Ground state of a quantum graph with two independent loops and five Dirichlet ends

The wires are AB, BC, CK, DF, FI, FJ, GH, HJ, HK, CO, GO, JO, KO of length 1; BD, BE, DG, IL, IO of length 3. On each, the Hamiltonian is −d²/dx². At an end marked O, ψ = 0. At the vertices A to L, ψ is continuous and its outgoing slopes add up to zero. Bound the lowest level λ₁.

Bounds are rounded outwards (lower ones down, upper ones up), and the tabulated energies are rounded up. Gaps come from the printed bounds.

The total length is 28, and cutting AB, BE or IL would isolate a part from O, so rearrangement onto an interval with one free end gives λ₁ ≥ π²/3136 ≥ 0.00314.

The torsion function w solves −w″ = 1. Its vertex values, named after the vertices, obey Σ(own − neighbour's)/ℓ = Σℓ/2, summed over a vertex's wires, of lengths ℓ:

2A − 2B = 1
−3A + 8B − 3C − D − E = 12
−2B + 6C − 2K = 3
−2B + 10D − 6F − 2G = 21
−2B + 2E = 9
−2D + 6F − 2I − 2J = 3
−2D + 14G − 6H = 15
−2G + 6H − 2J − 2K = 3
−6F + 10I − 2L = 21
−2F − 2H + 6J = 3
−2C − 2H + 6K = 3
−2I + 2L = 9

So (A, B, C, D, E, F, G, H, I, J, K, L) = (7357, 7056, 3510, 6858, 9765, 5958, 3039, 3300, 6726, 3387, 2571, 9435)/602.

wire | ℓ | w, with x from the first end | maximum | ∫w | ∫w²
AB | 1 | 1051/86 − x²/2 | 12.22 at A | 12.054 | 145.3
BC | 1 | 504/43 − 3245x/602 − x²/2 | 504/43 at B | 8.859 | 81.4
BD | 3 | 504/43 + 837x/602 − x²/2 | 12.69 at x = 837/602 | 36.919 | 454.7
BE | 3 | 504/43 + 3x − x²/2 | 16.221 at E | 1899/43 | 655.5
CK | 1 | 1755/301 − 319x/301 − x²/2 | 5.831 at C | 5.134 | 26.6
DF | 1 | 3429/301 − 599x/602 − x²/2 | 11.39 at D | 10.728 | 115.3
DG | 3 | 3429/301 − 185x/301 − x²/2 | 11.39 at D | 26.910 | 251.8
FI | 1 | 2979/301 + 1069x/602 − x²/2 | 11.17 at I | 10.618 | 112.9
FJ | 1 | 2979/301 − 1135x/301 − x²/2 | 9.897 at F | 7.845 | 63.1
GH | 1 | 3039/602 + 281x/301 − x²/2 | 5.484 at x = 281/301 | 5.348 | 28.6
HJ | 1 | 1650/301 + 194x/301 − x²/2 | 5.689 at x = 194/301 | 5.637 | 31.8
HK | 1 | 1650/301 − 214x/301 − x²/2 | 5.482 at H | 4.960 | 24.7
IL | 3 | 3363/301 + 3x − x²/2 | 15.67 at L | 42.518 | 608.0
CO | 1 | 1755/301 − 3209x/602 − x²/2 | 5.831 at C | 2.999 | 11.8
GO | 1 | 3039/602 − 1369x/301 − x²/2 | 5.048 at G | 2.607 | 8.9
IO | 3 | 3363/301 − 1339x/602 − x²/2 | 11.17 at I | 19.009 | 152.0
JO | 1 | 3387/602 − 1543x/301 − x²/2 | 5.626 at J | 2.896 | 11.0
KO | 1 | 2571/602 − 1135x/301 − x²/2 | 4.271 at K | 2.219 | 6.4

For a positive function, the least value of −w″/w is a lower bound (Barta), so λ₁ ≥ 1/max w ≥ 0.06164. As a trial state, w gives λ₁ ≤ ∫w/∫w² ≈ 251.42/2789.8, at most 0.09013.

Grounding one more vertex (ψ = 0 there) gives a lowest level of at most λ₂. The new torsion function peaks at 14.67 for A, 13.91 for B, 14.76 for C, 11.96 for D, 14.97 for E, 27/2 for F, 15.14 for G, 14.81 for H, 14.59 for I, 14.86 for J, 493/33 for K and 15.55 for L. With D grounded it has A = 2929/368, B = 2745/368, C = 363/92, E = 4401/368, F = 327/92, G = 39/16, H = 51/16, I = 2361/368, J = 1011/368, K = 1059/368, L = 4017/368 and peaks at E, so Barta gives λ₂ ≥ 0.0836.

With more digits, the energy of w is 251.425/2789.85 ≈ 0.0901213, and its variance is 28/2789.85 − 0.0901213² ≈ 0.0019145. Temple's inequality needs λ₂ above that energy, so 0.0836 is of no use with w. Each further step solves −v″ = w and replaces w by v. The table gives its energy and variance, and Temple's bound both with λ₂ ≥ 0.0836 and with λ₂ ≥ 0.129, which an exact count of levels proves.

step | upper | variance | lower, with 0.0836 | with 0.129 | smaller gap/upper | time so far
1 | 0.09013 | 0.0019145 | no bound | 0.04087 | 55% | 2 ms
2 | 0.08704 | 4.9×10⁻⁵ | no bound | 0.08587 | 1.3% | 5 ms
3 | 0.08683 | 4.7×10⁻⁶ | no bound | 0.08671 | 0.14% | 7 ms
4 | 0.086791 | 8.7×10⁻⁷ | no bound | 0.086770 | 0.024% | 10 ms